Partition function of an Ising spin glass on a wheel of 9 spokes

Spins σ = ±1 on sites a to j have H = −ΣJσσ′ over 18 bonds.
J = 1: de, ef
J = −1: ab, ac, ad, bc, bj, cd, hi, ij
J = 3: af, ai, aj, fg
J = −3: ae, ag, ah, gh
Bound ln Z at kT = 3.

Bounds are rounded outwards (lower ones down, upper ones up), and the gaps between them come from the printed numbers.

As a trial state, keep only the tree ad, ae, ah, ai, aj, bc, bj, fg, gh. Correlations multiply along it, with t₁ = tanh(1/3) = 0.3215 and t₃ = tanh(1) = 0.7616, so the other bonds' J⟨σσ⟩ are: ab via j, t₁t₃; ac via jb, −t₁²t₃; af via hg, 3t₃³; ag via h, −3t₃²; cd via bja, t₁³t₃; de via a, t₁t₃; ef via ahg, −t₃⁴; hi via a, t₃²; ij via a, −t₃². Gibbs–Bogoliubov adds (2t₁t₃ − 3t₃² − t₁²t₃ + 3t₃³ + t₁³t₃ − t₃⁴)/T to 10 ln 2 + 3 ln cosh(1/3) + 6 ln cosh(1), so ln Z ≥ 9.592. Retuning the tree's correlations gives 9.698, with ad moving most, to −0.55.

If a random tree contains each bond with probability ρ, then H is the mean of tree models with couplings J/ρ, and convexity bounds ln Z from above. With the two trees
ab, ad, ae, ag, ai, aj, bc, ef, gh
ac, af, ah, bj, cd, de, fg, hi, ij
equally likely, ln Z ≤ 10 ln 2 + 5 ln cosh(2/3) + 4 ln cosh(2) ≤ 13.269. Weighting all spanning trees by Π|J| makes ρ = |J| times the effective resistance: it runs from 33/103 on hi to about 0.68 on aj. The unrounded values give 13.035.

Any n sites can hold Σρ ≤ n − 1, and within that limit the best ρ evens out |J|/ρ. Taking the densest part each time, and then contracting it, gives the bonds among a, f, g, h, with Σ|J| = 15 for three tree bonds; then ae, ai, aj, ef, hi, ij, with Σ|J| = 12 for three tree bonds; then the rest, with Σ|J| = 7 for three tree bonds. So ln Z ≤ 10 ln 2 + 3 ln cosh(5/3) + 3 ln cosh(4/3) + 3 ln cosh(7/9) ≤ 12.908, whatever the signs.

Splitting Z by the relative signs of some spins merges them into one, which feels the sum of their fields. Each line bounds one branch's ln Z with its own best ρ, after any constant ΣJσσ′/T among the merged spins.
a = g: field −b − c − d − 3e + 6f − 6h + 3i + 3j; −1 + 9 ln 2 + 2 ln cosh(2) + 3 ln cosh(4/3) + 3 ln cosh(7/9) ≤ 10.8389
a = −g: field −b − c − d − 3e + 3i + 3j; 1 + 9 ln 2 + 2 ln cosh(7/6) + ln cosh(1) + 3 ln cosh(7/9) + 2 ln cosh(1/3) ≤ 9.7418
a = g = j: field −2b − c − d − 3e + 6f − 6h + 2i; 8 ln 2 + 2 ln cosh(2) + ln cosh(4/3) + ln cosh(1) + 3 ln cosh(7/9) ≤ 10.165
a = g = −j: field −c − d − 3e + 6f − 6h + 4i; −2 + 8 ln 2 + 2 ln cosh(2) + ln cosh(5/3) + ln cosh(4/3) + 2 ln cosh(2/3) + ln cosh(1/3) ≤ 8.381
a = −g = j: field −2b − c − d − 3e + 2i; 2 + 8 ln 2 + ln cosh(1) + 3 ln cosh(7/9) + ln cosh(2/3) + 2 ln cosh(1/3) ≤ 9.124
a = −g = −j: field −c − d − 3e + 4i; 8 ln 2 + ln cosh(4/3) + ln cosh(1) + 2 ln cosh(2/3) + 3 ln cosh(1/3) ≤ 7.265
The table sums Z over these branches and those of further splits, giving each its own retuned tree for the lower bound. The spins are picked greedily for the upper bound, in an untimed search. Gaps are relative to ln Z − 10 ln 2, which by enumeration is 3.008.
spins merged | ln Z ≥ | ln Z ≤ | gap | time
ag | 9.835 | 11.127 | 43% | 0.08 s
agj | 9.876 | 10.620 | 25% | 0.1 s
agje | 9.898 | 10.230 | 11% | 0.2 s
agjec | 9.937 | 9.943 | 0.20% | 0.2 s
agjech | 9.938 | 9.939 | 0.033% | 0.06 s

Of nine rings of 3 bonds, abc, acd, aef, afg, agh and aij are frustrated; of nine rings of 4 bonds, abji, acbj, acde, adef, aghi and ahij are frustrated. Enumeration gives the levels −22 (×2), −20 (×2), −18 (×6), −16 (×22), … and ln Z = 9.939. Bethe's choice ρ = 1 gives 10.947, which the bounds already show to be too high. At other temperatures, without branching, ln Z is bounded as follows.
T | tree ≥ | exact | reweighted ≤
12 | 7.12 | 7.18 | 7.41
6 | 7.66 | 7.84 | 8.72
3/2 | 15.83 | 15.93 | 23.51
3/4 | 30.10 | 30.11 | 46.04